Covering a molecule with small reduced density matrices: 9 electrons in 8 orbitals of the radical anion of crotonaldehyde

C₄H₆O⁻, the radical anion of crotonaldehyde (SMILES C/C=C/C=O, with its heavy atoms numbered from the left). Its heavy atoms lie in the xy plane. Bond lengths in Å: C2–C3, C3–C4 1.39; C4–O 1.27; C1–H8 1.10. We keep 9 electrons in 8 localized ROHF/6-31G orbitals of the doublet, and freeze the other 30. Filled in the mean field: 1 = σ(C2–C3), 2 = σ(C1–H8), 3 = p(O), 4 = πz(C2–C3–C4). Half filled: 5 = pz(C2) − pz(C4) + pz(O). Empty: 6 = πz*(C3–C4), 7 = σ*(C1–H8), 8 = σ*(C2–C3).

H = Σ h_pq E_pq + ½ Σ (pq|rs)(E_pq E_rs − δ_qr E_ps), where E_pq = a_p†a_q + b_p†b_q, and a and b annihilate up and down electrons. Our bounds are for this finite model, defined by these rounded integrals, with h_pq = h_qp, (pq|rs) = (qp|rs) = (rs|pq) and all others zero. Repulsion integrals under 10 were replaced by their mean field. All energies are in millihartree.
h11 = −3396, h22 = −2400, h33 = −2170, h44 = −2593, h55 = −2278, h66 = −2119, h77 = −1568, h88 = −2229, h12 = 16, h13 = −11, h17 = −14, h18 = 17, h23 = −1, h24 = −17, h25 = −55, h26 = 9, h27 = −114, h28 = −12, h38 = 2, h45 = −95, h46 = −141, h47 = 40, h56 = 147, h57 = 63, h67 = 1, h78 = 24
(11|11) = 734, (11|22) = 219, (11|33) = 179, (11|44) = 466, (11|55) = 380, (11|66) = 375, (11|77) = 227, (11|88) = 672, (22|22) = 666, (22|33) = 100, (22|44) = 194, (22|55) = 210, (22|66) = 153, (22|77) = 620, (22|88) = 223, (33|33) = 730, (33|44) = 206, (33|55) = 258, (33|66) = 334, (33|77) = 101, (33|88) = 186, (44|44) = 412, (44|55) = 341, (44|66) = 371, (44|77) = 199, (44|88) = 459, (55|55) = 344, (55|66) = 329, (55|77) = 214, (55|88) = 385, (66|66) = 442, (66|77) = 157, (66|88) = 383, (77|77) = 622, (77|88) = 231, (88|88) = 667
(14|14) = 50, (15|15) = 16, (16|16) = 15, (18|18) = 149, (27|27) = 154, (45|45) = 87, (46|46) = 73, (48|48) = 22, (56|56) = 89, (58|58) = 19, (68|68) = 20
(11|17) = 14, (11|25) = 21, (11|26) = −10, (11|27) = 27, (11|38) = −12, (11|45) = 45, (11|46) = 67, (11|47) = −21, (11|56) = −100, (11|57) = −27, (11|67) = 11, (22|18) = 29, (22|24) = −11, (22|25) = −37, (22|26) = 11, (22|28) = 12, (22|45) = 51, (22|47) = 14, (22|56) = −46, (22|57) = 34, (33|18) = −23, (33|38) = 22, (33|45) = −56, (33|46) = −23, (33|56) = 112, (33|57) = −11, (44|18) = −27, (44|25) = 17, (44|27) = 20, (44|46) = 53, (44|47) = −12, (44|56) = −54, (44|57) = −19, (55|18) = 32, (55|25) = 16, (55|27) = 19, (55|45) = 31, (55|46) = −10, (55|47) = −12, (55|56) = −28, (55|57) = −20, (66|18) = −54, (66|25) = 14, (66|27) = 14, (66|45) = −64, (66|46) = 18, (66|56) = 34, (66|57) = −17, (77|18) = 30, (77|25) = −33, (77|26) = 10, (77|28) = 10, (77|45) = 52, (77|47) = 14, (77|56) = −47, (77|57) = 34, (88|17) = 12, (88|25) = 21, (88|26) = −10, (88|27) = 28, (88|38) = −11, (88|45) = 39, (88|46) = 66, (88|47) = −20, (88|56) = −103, (88|57) = −27, (88|67) = 11
(14|15) = 16, (14|16) = 14, (14|58) = 26, (14|68) = −28, (15|48) = 14, (15|58) = 14, (16|48) = −16, (16|68) = −12, (18|45) = 73, (18|46) = −59, (18|56) = −17, (25|27) = 16, (27|57) = −17, (45|46) = −27, (45|56) = −51, (46|56) = −39, (58|68) = −15

We want to raise a lower bound on the energy E of the lowest doublet by treating small clusters of orbitals exactly. Which clusters should they be, and how much does it matter that they agree where they overlap? The variational 2-RDM (two-electron reduced density matrix) lower bound, or bootstrap, is a semidefinite program. Its unknowns are the one- and two-body moments (expectation values), and it minimizes ⟨H⟩ under conditions that the true state meets. The moments that it finds, the minimizer, need not be those of any state. They can be taken real, and averaged over spin rotations. For an open shell, averaging over rotations makes the program smaller but the bound weaker. We start with the sum rules ⟨N⟩ = 9, ⟨E_pq N⟩ = 9⟨E_pq⟩ and ⟨S²⟩ = ¾, and with ⟨O†O⟩ ≥ 0 for every O that removes two electrons (the P condition), adds two (Q) or moves one (G). At each step we try several further conditions, and keep the cheapest that gains at least half as much as the best.

For orbital 1, say, α1 = a1†a1, β1 = b1†b1, α1′ = 1 − α1, n1 = E11, m1 = 2 − n1, q1 = n1 − 1, S1 is its spin, and z1, s1 and d1 project on zero, single and double occupation. A configuration lists the number of electrons in each orbital. The upper bound comes from a truncated configuration-interaction (CI) trial state, here multireference CISD (up to two electrons moved from 22221000 or 22211100), at −13274.906. Its main configurations, with their weights rounded down, are 22221000 94.9%, 22211100 1.5%, 20221020 0.76%, 22220100 0.71%, 22201200 0.67%, 02221002 0.33%. We build several such states with the help of full CI, which is affordable here, and pick one with a small error. Full CI also guides the search, by showing how much is left to gain. Numbers are computed in floating point unless they are called proved. Proved bounds are rounded outwards. Unproved energies and gains can be off by 1 in their last digit, as we round them so that they add up. Working uses the printed numbers, an expectation value given without working uses the unrounded moments, and a 0 may be a small number rounded.

Step 1. P, Q and G give −13284.387, which leaves a gap of 9.481. We show a few of the moments, rounded, in units of 10⁻⁴. We mostly pick ones that differ a lot from the trial state's, or that a test below depends on.
moment | meaning | trial state | minimizer
d6 | πz*(C3–C4) doubly occupied | 92 | 219
d8 | σ*(C2–C3) doubly occupied | 35 | 54
m3 | holes in p(O) | 0 | 120
m4n6 | holes in πz(C2–C3–C4) times electrons in πz*(C3–C4) | 528 | 811
S4·S5 | spin correlation of πz(C2–C3–C4) and orbital 5 | −89 | −122
S4·S8 | spin correlation of πz(C2–C3–C4) and σ*(C2–C3) | 12 | 29
E81E64 | electrons from σ(C2–C3) to σ*(C2–C3) and from πz(C2–C3–C4) to πz*(C3–C4) | 942 | 1244
Against the trial state, the minimizer changes the terms of H that move no electrons by +14.60. Among the others, it saves most on moving two electrons from σ(C2–C3) and πz(C2–C3–C4) to πz*(C3–C4) and σ*(C2–C3) (−3.79), then two electrons from σ(C2–C3) and πz(C2–C3–C4) to orbital 5 and σ*(C2–C3) (−3.12), then two electrons from πz(C2–C3–C4) and orbital 5 to πz*(C3–C4) (−2.88).

Erdahl's T1 condition is ⟨O†O + OO†⟩ ≥ 0 for any sum O of products of three annihilators. The three-body terms cancel. T2 is like T1, but for products of a creator followed by two annihilators. The negative eigenvalues of the whole T1 matrix, over spin orbitals, add up to −1943 in those units, with most weight on products of the orbitals 456 (16%), 247 (7%), 468 (7%) and 257 (6%). Those of T2 add up to −8219, led by 6†56 (6%), 6†46 (5%), 4†46 (5%) and 4†45 (5%).

To find the numbered tests, we scan thousands of simple inequalities at the minimizer, and pick a few that it breaks, favouring short ones with a large estimated gain.

(1) The spin of πz(C2–C3–C4) can couple to σ*(C2–C3) only while that holds one electron, and S4·S8 is −¾ in a singlet and ¼ in a triplet. So S4·S8 ≤ ¼ s8.
⟨¼ s8 − S4·S8⟩ = ¼(66) − 29 = −12.5, which is impossible. The trial state gives 3.4.

(2) An odd number of electrons in πz(C2–C3–C4), orbital 5 and πz*(C3–C4) leaves a net spin. With Y = m4 − q5 − n6 and T = S4 + S5 + S6, Y + 2Tz is odd, so its square is at least 1, and averaging over rotations gives 3Y² + 4T² ≥ 3.
⟨Y²⟩ = ⟨1 + m4 + n6 + 2 z4 − s5 + 2 d6 − 2 m4q5 − 2 m4n6 + 2 q5n6⟩ = 10000 + 446 + 566 + 2(165) − 9805 + 2(219) − 2(3) − 2(811) + 2(−121) = 105
⟨T²⟩ = ⟨¾ s4 + ¾ s5 + ¾ s6 + 2 S4·S5 + 2 S4·S6 + 2 S5·S6⟩ = ¾(115) + ¾(9805) + ¾(129) + 2(−122) + 2(6) + 2(−80) ≈ 7145
⟨3Y² + 4T² − 3⟩ = 3(105) + 4(7145) − 30000 = −1105, which is impossible. The trial state gives 80.

We can ask that a few orbitals have a positive reduced density matrix, with only the electron numbers and spins that the other orbitals can complete. Its higher moments are new unknowns, shared with any other condition on those orbitals.
A condition's cost is its number of Lagrange multipliers: one for an equation or inequality, and r(r + 1)/2 for each spin block with r rows, which makes 6304 for P, Q and G. Its least eigenvalue is that of its matrix at the current minimizer, in the moments' units, with a row for each distinct product of operators. Its gain is the rise in the bound when we add it and solve again. A density matrix has a row for each allowed state. Higher moments are chosen to make the least eigenvalue as large as possible, even where kept conditions share them.
We rank the small sets of orbitals by an estimate of their gain, and try the leading ones and a few others.
condition | cost | least eigenvalue | gain
density matrix of {4,8} | 15 | −6.2 | 0.160
density matrix of {1,4,8} | 105 | −1.6 | 0.814
density matrix of {2,5,6} | 105 | −4.3 | 0.277
density matrix of {4,5,6} | 105 | −10 | 2.621
density matrix of {4,7,8} | 105 | −1.6 | 0.164
We keep the density matrix of {4,5,6}, and the gap falls to 6.860.

T2′ extends T2 by letting each of its two squares add its own single annihilators, on any of the same orbitals, to O. Braces limit O to some orbitals. Doublet or quartet limits O to that spin. Occupation probabilities are only the diagonal of a density matrix: each pattern of up and down electrons on the orbitals gets a nonnegative probability. Three-positivity is ⟨O†O⟩ ≥ 0 for every O with terms of degree one and three, with the three-body moments as new unknowns.
How much of that density matrix was needed? Each of these follows from it, and is tried in its place.
condition | cost | least eigenvalue | gain | part of its gain
occupation probabilities of {4,5,6} | 36 | −2.9 | 0.529 | 20%
T1 on {4,5,6} | 37 | −75 | 1.599 | 61%
quartet T2 on {4,5,6} | 45 | −112 | 1.588 | 61%
density matrices of {4,5}, {4,6} and {5,6} | 45 | −11 | 0.444 | 17%
T2′ on {4,5,6} | 606 | −155 | 2.358 | 90%
T1 on {4,5,6} plus T2′ on {4,5,6} | 643 | – | 2.462 | 94%
three-positivity on {4,5,6} | 1094 | −123 | 2.578 | 98%

Step 2.
moment | meaning | trial state | minimizer
d8 | σ*(C2–C3) doubly occupied | 35 | 61
m4n7 | holes in πz(C2–C3–C4) times electrons in σ*(C1–H8) | 3 | 285
n6n7 | electrons in πz*(C3–C4) times electrons in σ*(C1–H8) | 3 | 252
S4·S8 | spin correlation of πz(C2–C3–C4) and σ*(C2–C3) | 12 | 25
E51E84 | electrons from σ(C2–C3) to orbital 5 and from πz(C2–C3–C4) to σ*(C2–C3) | 181 | −67

(3) W = S6·S8 − 3 S4·S8 vanishes unless σ*(C2–C3) has an unpaired electron. If only orbital 6 has one too, W ≥ −¾, and if only 4 has, W ≥ −¾. If both have, W is −½ in the quartet and ½ ± ½√13 in the doublets. So, rounding down, W ≥ −(11/8) s8.
⟨(11/8) s8 + S6·S8 − 3 S4·S8⟩ = (11/8)(46) + (−45) − 3(25) ≈ −57, which is impossible. The trial state gives 36.

(4) The spin of σ*(C2–C3) can't pair fully with σ(C2–C3) and πz*(C3–C4) at once. They have spin j ≤ 1, and its product with a spin ½ is at least −(j + 1)/2. So S8·(S1 + S6) ≥ −s8.
⟨s8 + S1·S8 + S6·S8⟩ = 46 + (−35) + (−45) = −34, which is impossible. The trial state gives 14.5.

An independent density matrix keeps its higher moments to itself, which matters only if it has two or more orbitals in common with another.
condition | cost | least eigenvalue | gain if independent | gain
density matrix of {1,3,8} | 105 | −0.26 | – | 0.031
density matrix of {1,4,8} | 105 | −1.6 | – | 1.218
density matrix of {1,6,8} | 105 | −2.7 | – | 0.805
density matrix of {2,5,6} | 105 | −0.87 | 0.010 | 0.011
density matrix of {4,6,8} | 105 | −2.5 | 0.290 | 0.444
We keep the density matrix of {1,4,8}, and the gap falls to 5.642.

Step 3.
moment | meaning | trial state | minimizer
m3 | holes in p(O) | 0 | 93
m2n7 | holes in σ(C1–H8) times electrons in σ*(C1–H8) | 317 | 350
m4n7 | holes in πz(C2–C3–C4) times electrons in σ*(C1–H8) | 3 | 260
n6n7 | electrons in πz*(C3–C4) times electrons in σ*(C1–H8) | 3 | 226
E65 | an electron from orbital 5 to πz*(C3–C4) | 838 | 885

The negative eigenvalues of T1 add up to −1645, led by 247 (10%), 158 (7%), 456 (7%) and 257 (6%). Those of T2 add up to −6686, led by 6†47 (4%), 6†27 (3%), 6†18 (3%) and 6†48 (2%).

(5) This tests the spins and occupations of σ(C1–H8), πz*(C3–C4) and σ*(C1–H8) with the T2 operators u = b6†a2b7 and v = b6†b2a7, writing (u,v) for ⟨u†v + vu†⟩.
(u,u) = ⟨α2β6′β7 + α2′β6β7′⟩ = ⟨½ n7 + ¼ m2n6 − ¼ m2n7 − ¼ n6n7 + ⅓ S2·S6 − ⅓ S2·S7 − ⅓ S6·S7⟩ = ½(182) + ¼(153) − ¼(350) − ¼(226) + ⅓(2) − ⅓(0) − ⅓(0) ≈ −14.1, which is already impossible
(v,v) = ⟨β2β6′α7 + β2′β6α7′⟩ = ⟨½ n7 + ¼ m2n6 − ¼ m2n7 − ¼ n6n7 − ⅓ S2·S6 − ⅓ S2·S7 + ⅓ S6·S7⟩ = ½(182) + ¼(153) − ¼(350) − ¼(226) − ⅓(2) − ⅓(0) + ⅓(0) ≈ −15.4, which is already impossible
(u,v) = ⟨−a2†b7†b2a7⟩ = ⟨⅔ S2·S7⟩ = ⅔(0) = 0
For O = u + v, (O,O) = −14.1 + (−15.4) + 2(0) = −29.5, which is impossible. The trial state gives 2.8.

condition | cost | least eigenvalue | gain if independent | gain
density matrix of {1,5,8} | 105 | −2.4 | 0.350 | 0.350
density matrix of {1,6,8} | 105 | −1.9 | 0.274 | 0.355
density matrix of {2,6,7} | 105 | −2.7 | – | 0.335
density matrix of {4,6,8} | 105 | −1.5 | 0.049 | 0.133
density matrix of {5,7,8} | 105 | −0.71 | – | 0.015
We keep the density matrix of {1,6,8}, and the gap falls to 5.287.

Step 4.
moment | meaning | trial state | minimizer
m2n7 | holes in σ(C1–H8) times electrons in σ*(C1–H8) | 317 | 350
m4n7 | holes in πz(C2–C3–C4) times electrons in σ*(C1–H8) | 3 | 270
n6n7 | electrons in πz*(C3–C4) times electrons in σ*(C1–H8) | 3 | 239
E65 | an electron from orbital 5 to πz*(C3–C4) | 838 | 877
E81² | a pair from σ(C2–C3) to σ*(C2–C3) | −1144 | −1270
Against the trial state, the minimizer changes the terms of H that move no electrons by +12.24. Among the others, it saves most on moving an electron from orbital 5 to πz*(C3–C4) (−2.46), then a pair from σ(C2–C3) to σ*(C2–C3) (−1.87), then a pair from πz(C2–C3–C4) to πz*(C3–C4) (−1.72).

(6) An odd number of electrons in σ(C1–H8), πz*(C3–C4) and σ*(C1–H8) leaves a net spin. With Y = m2 + n6 − n7 − 1 and T = S2 − S6 + S7, Y + 2Tz is odd, so 3Y² + 4T² ≥ 3.
⟨Y²⟩ = ⟨1 − m2 − n6 + 3 n7 + 2 z2 + 2 d6 + 2 d7 + 2 m2n6 − 2 m2n7 − 2 n6n7⟩ = 10000 − 179 − 568 + 3(182) + 2(88) + 2(146) + 2(90) + 2(154) − 2(350) − 2(239) = 9577
⟨T²⟩ = ⟨¾ s2 + ¾ s6 + ¾ s7 − 2 S2·S6 + 2 S2·S7 − 2 S6·S7⟩ = ¾(3) + ¾(275) + ¾(2) − 2(1) + 2(0) − 2(1) = 206
⟨3Y² + 4T² − 3⟩ = 3(9577) + 4(206) − 30000 = −445, which is impossible. The trial state gives 35.

condition | cost | least eigenvalue | gain if independent | gain
density matrix of {1,5,8} | 105 | −2.6 | 0.306 | 0.306
density matrix of {2,4,7} | 105 | −3.7 | – | 0.343
density matrix of {2,6,7} | 105 | −2.9 | – | 0.466
density matrix of {2,6,8} | 105 | −0.58 | 0.007 | 0.009
The last addition has raised the gain of the density matrix of {2,6,7} from 0.335 to 0.466. We keep the density matrix of {2,6,7}, and the gap falls to 4.821.

Step 5.
moment | meaning | trial state | minimizer
m3 | holes in p(O) | 0 | 72
m2n7 | holes in σ(C1–H8) times electrons in σ*(C1–H8) | 317 | 349
m2q5 | holes in σ(C1–H8) times excess electrons in orbital 5 | 1 | 72
n7n8 | electrons in σ*(C1–H8) times electrons in σ*(C2–C3) | 0 | 118
E65 | an electron from orbital 5 to πz*(C3–C4) | 838 | 864

The negative eigenvalues of T1 add up to −1103, led by 158 (9%), 257 (9%), 456 (7%) and 168 (6%). Those of T2 add up to −4171, led by 8†18 (3%), 7†57 (2%), 5†18 (2%) and 1†18 (2%).

(7) An odd number of electrons in σ(C1–H8), orbital 5 and σ*(C1–H8) leaves a net spin. With Y = m2 − q5 − n7 and T = S2 + S5 + S7, Y + 2Tz is odd, so 3Y² + 4T² ≥ 3.
⟨Y²⟩ = ⟨1 + m2 + n7 + 2 z2 − s5 + 2 d7 − 2 m2q5 − 2 m2n7 + 2 q5n7⟩ = 10000 + 178 + 183 + 2(86) − 9800 + 2(89) − 2(72) − 2(349) + 2(51) = 171
⟨T²⟩ = ⟨¾ s2 + ¾ s5 + ¾ s7 + 2 S2·S5 + 2 S2·S7 + 2 S5·S7⟩ = ¾(5) + ¾(9800) + ¾(6) + 2(−10) + 2(0) + 2(−17) ≈ 7304
⟨3Y² + 4T² − 3⟩ = 3(171) + 4(7304) − 30000 = −271, which is impossible. The trial state gives 1.9.

condition | cost | least eigenvalue | gain if independent | gain
density matrix of {1,5,8} | 105 | −2.7 | 0.291 | 0.291
density matrix of {2,4,7} | 105 | −1.4 | 0.056 | 0.058
density matrix of {2,5,7} | 105 | −1.5 | 0.099 | 0.123
density matrix of {3,5,8} | 105 | 0 | – | 0.000
density matrix of {4,5,7} | 105 | −1.6 | 0.087 | 0.094
density matrix of {5,6,7} | 105 | −2.3 | 0.076 | 0.092
We keep the density matrix of {1,5,8}, and the gap falls to 4.530.

These five additions cost 525. Leaving out each addition in turn would lose 3.368, 0.826, 0.416, 0.451 and 0.291. For comparison, P, Q and G would leave 2.105 with all of T1 at a cost of 15792, or 1.138 with all of T2′ at a cost of 164856.

For the member of the multiplet with Sz = S, which S₊ annihilates, instead of the average over rotations, P, Q and G alone would cost 18200 and leave an energy gap of 3.549.

For the conditions that we kept, the Lagrange multipliers write H as a constant plus terms with nonnegative expectation values (a sum-of-squares certificate, too long to print). Rounding them and the trial state, checking in exact arithmetic and rounding the result outwards proves −13279.436 ≤ E ≤ −13274.905.
Evaluating the certificate in the trial state shows where the remaining gap is, rounded so as to add up: 0.191 in P, 0.469 in Q, 2.692 in G, 0.419 in the density matrix of {4,5,6}, 0.394 in the density matrix of {1,4,8}, 0.071 in the density matrix of {1,6,8}, 0.074 in the density matrix of {2,6,7} and 0.220 in the density matrix of {1,5,8}. Full CI gives −13275.895, so 0.989 of the gap is the trial state's own error.